Kambe's coupling scheme for a Heisenberg magnet on a graph of five sites and five bonds

Site i has spin sᵢ and spin vector Sᵢ (ħ = 1). Find the lowest eigenvalue E₀, and the fields h at which the magnetization jumps when −hΣᵢ Sᵢᶻ is added, for
  (a) H = 3S₁·S₂ + S₁·S₅ + S₂·S₅ + S₃·S₅ + S₄·S₅, with all spins 1/2
  (b) H = 2S₁·S₂ + 3S₁·S₅ + 3S₂·S₅ + 3S₃·S₅ + 3S₄·S₅, with spin 1/2 on sites 1 and 2; 1 on sites 3, 4 and 5
  (c) H = 6S₁·S₂ + S₁·S₅ + S₂·S₅ + S₃·S₅ + S₄·S₅, with spin 3/2 on sites 1 and 2; 2 on sites 3 and 4; 1 on site 5
  (d) H = 3S₁·S₂ + S₁·S₅ + S₂·S₅ + S₃·S₅ + S₄·S₅, with spin 3/2 on sites 1, 2 and 5; 1/2 on sites 3 and 4

(a) Let A = S₁ + S₂, B = S₃ + S₄, C = A + B, S = C + S₅. Then
  H = 3S₁·S₂ + C·S₅ = (3/2)A² − (1/2)C² + (1/2)S² − 21/8.
These squares commute, a group of spin p has the square p(p + 1), and only the triangle rule ties their spins. For each spin of each group, keep the least sum of the terms within it, with the spins of its two parts that reach it:
  For A, spin 0 gives 0; 1 gives 3
  For B, spin 0 gives 0; 1 gives 0
  For C, spin 0 from (0, 0) gives 0; 1 from (0, 1) gives −1; 2 from (1, 1) gives 3 − 3 = 0
  For S, spin 1/2 from (1, 1/2) gives −1 + 3/8 = −5/8; 3/2 from (1, 1/2) gives −1 + 15/8 = 7/8; 5/2 from (2, 1/2) gives 35/8

So E₀ = −5/8 − 21/8 = −13/4, at total spin 1/2. Minimizing each square separately would give −21/4, 62% too low. The slopes of the lower convex hull of the last line are the fields: the magnetization jumps to 3/2 at h = 3/2 and to 5/2 at h = 7/2.

(b) With the same groups,
  H = 2S₁·S₂ + 3C·S₅ = A² − (3/2)C² + (3/2)S² − 9/2.
The least partial sums are
  For A, spin 0 gives 0; 1 gives 2
  For B, spin 0 gives 0; 1 gives 0; 2 gives 0
  For C, spin 0 from (0, 0) gives 0; 1 from (0, 1) gives −3; 2 from (0, 2) gives −9; 3 from (1, 2) gives 2 − 18 = −16
  For S, spin 0 from (1, 1) gives −3; 1 from (2, 1) gives −9 + 3 = −6; 2 from (3, 1) gives −16 + 9 = −7; 3 from (3, 1) gives −16 + 18 = 2; 4 from (3, 1) gives −16 + 30 = 14

So E₀ = −7 − 9/2 = −23/2, at total spin 2. Minimizing each square separately would give −45/2, 96% too low. The magnetization jumps to 3 at h = 9 and to 4 at h = 12.

(c) With the same groups,
  H = 6S₁·S₂ + C·S₅ = 3A² − (1/2)C² + (1/2)S² − 47/2.
The least partial sums are
  For A, spin 0 gives 0; 1 gives 6; 2 gives 18; 3 gives 36
  For B, spin 0 gives 0; 1 gives 0; 2 gives 0; 3 gives 0; 4 gives 0
  For C, spin 0 from (0, 0) gives 0; 1 from (0, 1) gives −1; 2 from (0, 2) gives −3; 3 from (0, 3) gives −6; 4 from (0, 4) gives −10; 5 from (1, 4) gives 6 − 15 = −9; 6 from (2, 4) gives 18 − 21 = −3; 7 from (3, 4) gives 36 − 28 = 8
  For S, spin 0 from (1, 1) gives −1; 1 from (2, 1) gives −3 + 1 = −2; 2 from (3, 1) gives −6 + 3 = −3; 3 from (4, 1) gives −10 + 6 = −4; 4 from (4, 1) gives −10 + 10 = 0; 5 from (4, 1) gives −10 + 15 = 5; 6 from (5, 1) gives −9 + 21 = 12; 7 from (6, 1) gives −3 + 28 = 25; 8 from (7, 1) gives 8 + 36 = 44

So E₀ = −4 − 47/2 = −55/2, at total spin 3. Minimizing each square separately would give −103/2, 87% too low. The magnetization jumps to 4 at h = 4, to 5 at h = 5, to 6 at h = 7, to 7 at h = 13 and to 8 at h = 19.

(d) With the same groups,
  H = 3S₁·S₂ + C·S₅ = (3/2)A² − (1/2)C² + (1/2)S² − 105/8.
The least partial sums are
  For A, spin 0 gives 0; 1 gives 3; 2 gives 9; 3 gives 18
  For B, spin 0 gives 0; 1 gives 0
  For C, spin 0 from (0, 0) gives 0; 1 from (0, 1) gives −1; 2 from (1, 1) gives 3 − 3 = 0; 3 from (2, 1) gives 9 − 6 = 3; 4 from (3, 1) gives 18 − 10 = 8
  For S, spin 1/2 from (1, 3/2) gives −1 + 3/8 = −5/8; 3/2 from (1, 3/2) gives −1 + 15/8 = 7/8; 5/2 from (1, 3/2) gives −1 + 35/8 = 27/8; 7/2 from (2, 3/2) gives 63/8; 9/2 from (3, 3/2) gives 3 + 99/8 = 123/8; 11/2 from (4, 3/2) gives 8 + 143/8 = 207/8

So E₀ = −5/8 − 105/8 = −55/4, at total spin 1/2. Minimizing each square separately would give −91/4, 65% too low. The magnetization jumps to 3/2 at h = 3/2, to 5/2 at h = 5/2, to 7/2 at h = 9/2, to 9/2 at h = 15/2 and to 11/2 at h = 21/2.